Proving which of two geometries is lower: dihydroxycarbene with its O1–C and C–O3 bonds stretched to 1.85 Å, in 6-31G

A. Dihydroxycarbene (CH₂O₂, SMILES O[C]O, with its heavy atoms numbered from the left). Its nuclei are fixed at these points, in Å:
O1 0 −1.101 0.085
C 0 0 −0.585
O3 0 1.101 0.085
H4 0 −1.02 1.074
H5 0 1.02 1.074
We keep 18 electrons in 28 localized RHF/6-31G orbitals, and freeze 6 core electrons. They are 9 filled, 5 empty valence and 14 outer. Its Hartree–Fock energy is −188.57331 hartree.

B. Dihydroxycarbene (CH₂O₂, SMILES O[C]O, with its heavy atoms numbered from the left), with its O1–C and C–O3 bonds stretched from 1.29 to 1.85 Å. The nuclei that differ from A's are at C 0 0.479 −0.877; O3 0 2.059 0.085; H5 0 1.978 1.074. We keep 18 electrons in 28 localized RHF/6-31G orbitals, and freeze 6 core electrons. They are 9 filled, 5 empty valence and 14 outer. Its Hartree–Fock energy is −188.39955 hartree.

Each has a Hamiltonian H in its orbitals, defined by its integrals rounded to doubles. Let E(A) and E(B) be their lowest singlet energies, in this finite basis and not the continuum. They are in millihartree, each measured from its own Hartree–Fock energy as rounded above. Hartree–Fock means the solution that our iterations reach, which need not be the lowest. Bounds are proved, rounding errors included, and other numbers are only computed. The bounds on each energy are rounded outwards, and their sums and differences come from the printed numbers. A solve can stop short of its optimum, usually by under 0.1 millihartree, so two solves of the same program can differ slightly. We want the change in total energy from A to B, with the nuclei fixed. Hartree–Fock puts it at 173.76, so it is D = 173.76 + E(B) − E(A).

To gauge the correlation, we look at some of the strongest pair excitations, which move both electrons of a filled orbital i to an empty one a. Each couples to Hartree–Fock by K = (ia|ia) and lies Δ above it, so mixing in that one alone changes the energy by Δ/2 − √(Δ²/4 + K²).
A. Pair excitations: σ(O3–H5) → σ*(O3–H5) has K = 183 and Δ = 2000, which give −16.6; σ(C–O3) → σ*(C–O3) has K = 172 and Δ = 2712, which give −10.9.
B. Pair excitations: σ(O1–C) → σ*(O1–C) has K = 178 and Δ = 926, which give −33.0; s(C) → px(C) has K = 108 and Δ = 671, which give −17.0.

A lower bound L comes from a semidefinite program that writes H − L as a sum of squares, plus terms that vanish at this electron number and spin. The P, Q and G conditions supply the squares O†O in which O is a sum of terms a_p a_q (P), of terms a†_p a†_q (Q), or of terms a†_p a_q and a constant (G). The T2′ condition supplies (C + u)†(C + u) + (C + v)(C + v)†, whose three-body parts cancel. Here C is a sum of cubic terms a†_p a_q a_r, and u and v are sums of single annihilators. We use the doublet part of T2′, in which C has spin ½ and is a sum of terms E_pq a_r, where E_pq = a†_p↑ a_q↑ + a†_p↓ a_q↓. The dual program minimizes the energy over one- and two-electron density matrices that give the vanishing terms a zero mean and no allowed square a negative one. No real state need have these relaxed density matrices. A square's mean is a quadratic form in its coefficients, so each condition says that this form's matrix has no negative eigenvalue. To write it, we normal-order the terms with respect to Hartree–Fock, and count distinct products of spin-orbital operators as orthonormal.

Upper bounds come from selected-CI trial states. For each energy we try two or more choices of orbitals and starting point, suggested by a rough solve with T2′ in full, and keep the most promising.

Errors don't cancel when we bound each energy separately: a lower bound on D needs lower bounds on the energies that it adds and upper bounds on those that it subtracts. We first compute a series of bounds on each energy, from cheap to costly. To see which of them matter for D, we then start from the cheapest and bring in the others one at a time. Each step goes where the slack is, as judged from the bounds already in use. We estimate each energy as its trial state's plus the second-order perturbation correction, and a bound's slack as its distance from that estimate. If a lower bound passes the estimate, we measure the slack from that bound instead. Where a second-order correction has too many terms to sum, we estimate it from a random sample of them. Until the sign of D is proved, we aim to prove the sign of its present estimate. A lower bound is raised by allowing T2′ on more index triples pqr, with any u and v. Occupied means filled in Hartree–Fock, and outer orbitals are the empty ones beyond the valence shells. We give the lowest eigenvalue of that T2′ matrix at the previous lower bound's relaxed density matrices, in thousandths. A negative eigenvalue is a violation, and any above −0.05 is shown as 0.

We start with the smallest trial states, and the lower bounds from P, Q and G alone:
energy | determinants | in | upper bound | correction | estimate | lower bound
E(A) | 1,000 | localized orbitals | −263.68 | −69.64 | −333.32 | −444.73
E(B) | 2,000 | localized orbitals | −347.32 | −57.35 | −404.67 | −522.18
So D ≥ 173.76 − 522.18 + 263.68 = −84.74 and D ≤ 173.76 − 347.32 + 444.73 = 271.17, and we estimate D ≈ 102.41.

Step 1, aiming to prove D > 0. The slack that we can reduce is 69.64 above E(A) and 117.51 below E(B).
We take the next lower bound on E(B), which allows T2′ on the 2268 triples with q and r occupied, where the lowest eigenvalue is −25.7. Then E(B) ≥ −500.84, which gains 21.34.
So D ≥ 173.76 − 500.84 + 263.68 = −63.40.

Step 2, aiming to prove D > 0. The slack that we can reduce is 69.64 above E(A) and 96.17 below E(B).
We take the next lower bound on E(B), which allows T2′ on the 15093 triples with at least one index occupied, where the lowest eigenvalue is −46.2. Then E(B) ≥ −432.97, which gains 67.87.
So D ≥ 173.76 − 432.97 + 263.68 = 4.47.

That proves that A lies below B. We go on to narrow the interval.

Step 3. The slack that we can reduce is 111.41 below E(A), 69.64 above E(A), 28.30 below E(B) and 57.35 above E(B).
We take the next lower bound on E(A), which allows T2′ on the 2268 triples with q and r occupied, where the lowest eigenvalue is −20.1. Then E(A) ≥ −414.20, which gains 30.53.
So D ≤ 173.76 − 347.32 + 414.20 = 240.64.

Step 4. The slack that we can reduce is 80.88 below E(A), 69.64 above E(A), 28.30 below E(B) and 57.35 above E(B).
We take the next lower bound on E(A), which allows T2′ on the 15093 triples with at least one index occupied, where the lowest eigenvalue is −24.0. Then E(A) ≥ −354.14, which gains 60.06.
So D ≤ 173.76 − 347.32 + 354.14 = 180.58.

Step 5. The slack that we can reduce is 20.82 below E(A), 69.64 above E(A), 28.30 below E(B) and 57.35 above E(B).
We take the next trial state for E(A), of about 20,000 determinants. Then E(A) ≤ −320.22, which gains 56.54, and the correction of −25.05 makes the estimate −345.27.
So D ≥ 173.76 − 432.97 + 320.22 = 61.01.

Step 6. The slack that we can reduce is 8.87 below E(A), 25.05 above E(A), 28.30 below E(B) and 57.35 above E(B).
We take the next trial state for E(B), of about 20,000 determinants. Then E(B) ≤ −383.96, which gains 36.64, and the correction of −26.01 makes the estimate −409.97.
So D ≤ 173.76 − 383.96 + 354.14 = 143.94.

Step 7. The slack that we can reduce is 8.87 below E(A), 25.05 above E(A), 23.00 below E(B) and 26.01 above E(B).
We take the next trial state for E(B), of about 200,000 determinants. Then E(B) ≤ −404.11, which gains 20.15, and the correction of −12.03 makes the estimate −416.14.
So D ≤ 173.76 − 404.11 + 354.14 = 123.79.

Step 8. The slack that we can reduce is 8.87 below E(A), 25.05 above E(A), 16.83 below E(B) and 12.03 above E(B).
We take the next trial state for E(A), of about 100,000 determinants. Then E(A) ≤ −331.26, which gains 11.04, and the correction of −13.53 makes the estimate −344.79.
So D ≥ 173.76 − 432.97 + 331.26 = 72.05.

Step 9. The slack that we can reduce is 9.35 below E(A), 13.53 above E(A), 16.83 below E(B) and 12.03 above E(B).
We take the next lower bound on E(B), which allows T2′ on all 21952 triples, where the lowest eigenvalue is −3.5. Then E(B) ≥ −425.48, which gains 7.49.
So D ≥ 173.76 − 425.48 + 331.26 = 79.54.

Step 10. The slack that we can reduce is 9.35 below E(A), 13.53 above E(A) and 12.03 above E(B).
We take the next trial state for E(A), of about 500,000 determinants. Then E(A) ≤ −338.61, which gains 7.35, and the correction of −7.26 makes the estimate −345.87.
So D ≥ 173.76 − 425.48 + 338.61 = 86.89.

Step 11. The slack that we can reduce is 8.27 below E(A), 7.26 above E(A) and 12.03 above E(B).
We take the next trial state for E(B), of about 1 million determinants. Then E(B) ≤ −411.52, which gains 7.41, and the correction of −5.62 makes the estimate −417.14.
So D ≤ 173.76 − 411.52 + 354.14 = 116.38.

Step 12. The slack that we can reduce is 8.27 below E(A), 7.26 above E(A) and 5.62 above E(B).
We take the next lower bound on E(A), which allows T2′ on all 21952 triples, where the lowest eigenvalue is −1.6. Then E(A) ≥ −349.92, which gains 4.22.
So D ≤ 173.76 − 411.52 + 349.92 = 112.16.

Step 13. The slack that we can reduce is 7.26 above E(A) and 5.62 above E(B).
We take the next trial state for E(A), of about 2.3 million determinants. Then E(A) ≤ −343.00, which gains 4.39, and the correction of −3.01 makes the estimate −346.01.
So D ≥ 173.76 − 425.48 + 343.00 = 91.28.

Step 14. The slack that we can reduce is 5.62 above E(B).
We take the next trial state for E(B), of about 2.7 million determinants. Then E(B) ≤ −414.23, which gains 2.71, and the correction of −3.22 makes the estimate −417.45.
So D ≤ 173.76 − 414.23 + 349.92 = 109.45.

In the end 91.28 ≤ D ≤ 109.45, which is about 57.3 to 68.7 kcal/mol. The estimated slack that remains is 11.94 in the lower bounds and 6.23 in the upper bounds.